Be³⁺ in a spherical cavity with a screening cloud: hypervirial bounds

In atomic units, H = −½∇² − 4/r + 12 − 16r² acts in the 3D continuum region r < 0.5, with ψ = 0 at r = 0.5. The terms after the first two are the potential of a uniform cloud of charge −4 that fills the ball. Use moments of the density to locate E, the second level with ℓ = 0, and its force on the wall at r = R = 0.5, meaning −∂E/∂R at fixed potential. Levels are counted within that sector.

Bounds, including intermediate ones, are rounded outwards (lower ones down, upper ones up). Gaps come from the printed numbers.

With r = ½x and e = ½E, u = r × (radial function) obeys −u″ + Qu = eu, where Q = −4/x + 6 − 2x². Let ∫u² dx = 1 and w = u′(1)². For g(0) = 0, the commutator with g∂ + ∂g gives ⟨Dg⟩ = g(1)w, where Dg = ½g‴ + 2(e − Q)g′ − Q′g. So
  g = x: w = 2e + 4⟨1/x⟩ − 12 + 8⟨x²⟩
  g = x²: w = 4e⟨x⟩ + 12 − 24⟨x⟩ + 12⟨x³⟩
  g = x³: w = 6e⟨x²⟩ + 3 + 20⟨x⟩ − 36⟨x²⟩ + 16⟨x⁴⟩
  g = x⁴: w = 8e⟨x³⟩ + 12⟨x⟩ + 28⟨x²⟩ − 48⟨x³⟩ + 20⟨x⁵⟩
  g = x⁵: w = 10e⟨x⁴⟩ + 30⟨x²⟩ + 36⟨x³⟩ − 60⟨x⁴⟩ + 24⟨x⁶⟩
  g = x⁶: w = 12e⟨x⁵⟩ + 60⟨x³⟩ + 44⟨x⁴⟩ − 72⟨x⁵⟩ + 28⟨x⁷⟩
  g = x⁷: w = 14e⟨x⁶⟩ + 105⟨x⁴⟩ + 52⟨x⁵⟩ − 84⟨x⁶⟩ + 32⟨x⁸⟩
If Dg > 0 inside and g(1) ≤ 0, the two sides have opposite signs, so no level has that e. Dg is linear in e, so checking two energies excludes all between. The windows below are placed knowing the levels, from local-energy bounds.

g = −3x² + 15x³ − 26x⁴ + 19x⁵ − 5x⁶ has g(1) = 0 and
  x·Dg = e(−12x² + 90x³ − 208x⁴ + 190x⁵ − 60x⁶) + 9x + 60x² − 698x³ + 1596x⁴ − 1120x⁵ − 160x⁶ + 456x⁷ − 140x⁸.
At e = 11 that is 9x − 72x² + 292x³ − 692x⁴ + 970x⁵ − 820x⁶ + 456x⁷ − 140x⁸, which stays above 0.53x on 0 < x < 1, coming closest near x = 0.50.
At e = 17 that is 9x − 144x² + 832x³ − 1940x⁴ + 2110x⁵ − 1180x⁶ + 456x⁷ − 140x⁸, which stays above 0.55x on 0 < x < 1, coming closest near x = 0.15.
This excludes 11 ≤ e ≤ 17.

g = 7x − 38x² − 128x³ + 942x⁴ − 1749x⁵ + 1331x⁶ − 365x⁷ has g(1) = 0 and
  x·Dg = e(14x − 152x² − 768x³ + 7536x⁴ − 17490x⁵ + 15972x⁶ − 5110x⁷) + 28 − 924x + 9656x² − 21430x³ − 28776x⁴ + 123131x⁵ − 95972x⁶ − 11316x⁷ + 37268x⁸ − 11680x⁹.
At e = 20 that is 28 − 644x + 6616x² − 36790x³ + 121944x⁴ − 226669x⁵ + 223468x⁶ − 113516x⁷ + 37268x⁸ − 11680x⁹, which stays above 1.1 on 0 < x < 1, coming closest near x = 0.68.
At e = 22 that is 28 − 616x + 6312x² − 38326x³ + 137016x⁴ − 261649x⁵ + 255412x⁶ − 123736x⁷ + 37268x⁸ − 11680x⁹, which stays above 0.35 on 0 < x < 1, coming closest near x = 0.17.
This excludes 20 ≤ e ≤ 22.

Local-energy bounds show that the second level is the only one between e = 22 and 56, with the next Δ ≈ 47.9 higher. For each degree of g, linear programs extend chains of excluded windows inwards from those two values until the steps become small, each aimed part of the way to the known level and checked exactly. On what is left, any g with g(1) = 1 puts w between the extremes of Dg.
degree | new windows | e ≥ | e ≤ | gap/Δ | w ≥ | w ≤ | seconds
4 | 0 | 22 | 56 | 0.71 | – | – | 0.05
6 | 0 | 22 | 56 | 0.71 | – | – | 0.07
8 | 6 | 29 | 56 | 0.56 | – | – | 0.2
10 | 10 | 31.0 | 39.7 | 0.18 | 65 | 86 | 0.4
12 | 15 | 31.6 | 33.5 | 0.040 | 67.1 | 71.3 | 0.6
14 | 13 | 31.73 | 32.66 | 0.019 | 67.2 | 69.4 | 0.7
16 | 11 | 31.81 | 32.43 | 0.013 | 67.4 | 68.9 | 0.8
The best of these give 63.6 ≤ E ≤ 64.9, and the force w/(2R³) = w/0.25 lies between 269.6 and 275.6.

The eigenfunction has e ≈ 31.95, ⟨1/x⟩ ≈ 3.302, ⟨x⟩ ≈ 0.5096 and ⟨x²⟩ ≈ 0.3320 (uncertified), so the first relation reads w ≈ 63.90 + 13.21 − 12.00 + 2.66 ≈ 67.8.